A Landau-level droplet of ten spin-polarized fermions at L = 79 with Gaussian repulsion: bounds from smaller clusters

Ten spin-polarized fermions in the plane are restricted to one Landau level, with orbitals of angular momentum 0, 1, 2, … and total angular momentum L = 79, which leaves 6,912 states. A pair of relative angular momentum m (odd) has the energy V_m = (1/2)^m, as for a Gaussian potential in the lowest level. Bound the least interaction energy E.

Bounds are rounded outwards (lower ones down, upper ones up), the certificate's constant down, and the first term of each S(x) up. Gaps come from the printed numbers.

The energy is Σ V_m n_m, where n_m ≥ 0 is the mean number of pairs with that m, so conditions on the n_m bound it from below. The m of the 45 pairs sum to 10/2 times the part of L that isn't in the centre of mass, so Σ m n_m ≤ 10·79/2 = 395, a mean m ≤ 79/9. The optimum, on the convex hull of V_m, is n₇ = 5 and n₉ = 40, with V₇ = 1/128 and V₉ = 1/512, so E ≥ 5·(1/128) + 40·(1/512) → 0.11.

The guiding-centre structure factor at wave number √x is a mean square. Averaged over directions, that says S(x) = 5 exp(x/2) + Σ n_m L_m(x) ≥ 0, with Laguerre's L_m. With the first term rounded up, that optimum has S(0.4) ≈ 6.11 + 5·(−0.458) + 40·(−0.492) ≈ −15.9. Imposing it at 19 points up to x = 5 gives 2.63, at n₁ ≈ 0.0297, n₃ ≈ 20.91, n₉ ≈ 1.77, n₁₁ ≈ 15.76, n₂₁ ≈ 3.67 and n₂₃ ≈ 2.87 (rounded afterwards). The rounded certificate is V_m ≥ 0.3138 − 0.0187 m + 0.1394 L_m(0.4) + 0.3164 L_m(0.5) + 0.08794 L_m(1.2) + 0.03883 L_m(1.5) for m = 1, 3, …, 79, so E ≥ 45·0.3138 − 0.0187·395 − 0.1394·6.11 − 0.3164·6.43 − 0.08794·9.12 − 0.03883·10.59 ≥ 2.63.

Clusters give another bound. Let e_k(M) be the least energy of k particles with angular momentum M. Any k of the ten have the same energy per pair as the whole, and a mean internal M ≤ 79(k − 1)/9, so the lower convex hull of e_k over all M ≤ 79 bounds that energy. Only M near the mean are listed, but the hull also takes in the others, bounded by diagonalization or by the hull for k − 1.
k = 3, mean M ≤ 158/9: for M = 13 to 22, e₃ ≥ 0.0885, 0.0885, 0.0354, 0.0354, 0.0354, 0.0145, 0.0145, 0.0145, 0.0058, 0.0058. The hull rests on M = 15 and 18, so E ≥ (45/3)·[(4/27)·0.0354 + (23/27)·0.0145] ≥ 0.26.
k = 4, mean M ≤ 79/3: for M = 22 to 31, e₄ ≥ 0.1796, 0.1796, 0.1768, 0.1768, 0.0975, 0.0975, 0.0971, 0.0971, 0.0526, 0.0526. The hull rests on M = 26 and 30, so E ≥ (45/6)·[(11/12)·0.0975 + (1/12)·0.0526] ≥ 0.70.

From above, the best single configuration, in the orbitals 0, 1, 6, 7, 8, 9, 10, 11, 12, 15, has n₁, n₃, …, n₁₅ ≈ 6.50, 7.27, 6.67, 5.33, 3.67, 2.74, 2.67, 2.62 and, from all its unrounded n_m, E ≤ 4.43. Diagonalization gives 4.82, 8.99, 6.61, 4.97, 4.02, 3.29, 2.61, 2.17 and E ≤ 3.79.
bound | largest matrix | E ≥ | gap/3.79 | time
pairs | 1 | 0.11 | 97% | –
pairs and S(x) | 1 | 2.63 | 31% | 0.1 s
k = 3 | 40 | 0.26 | 93% | 20 ms
k = 4 | 297 | 0.70 | 82% | 80 ms

For L = 76 to 81, the best of these methods, rerun at each L, put E in [2.93, 4.02], [2.82, 3.87], [2.73, 3.87], [2.63, 3.79], [2.57, 3.62], [2.50, 3.62].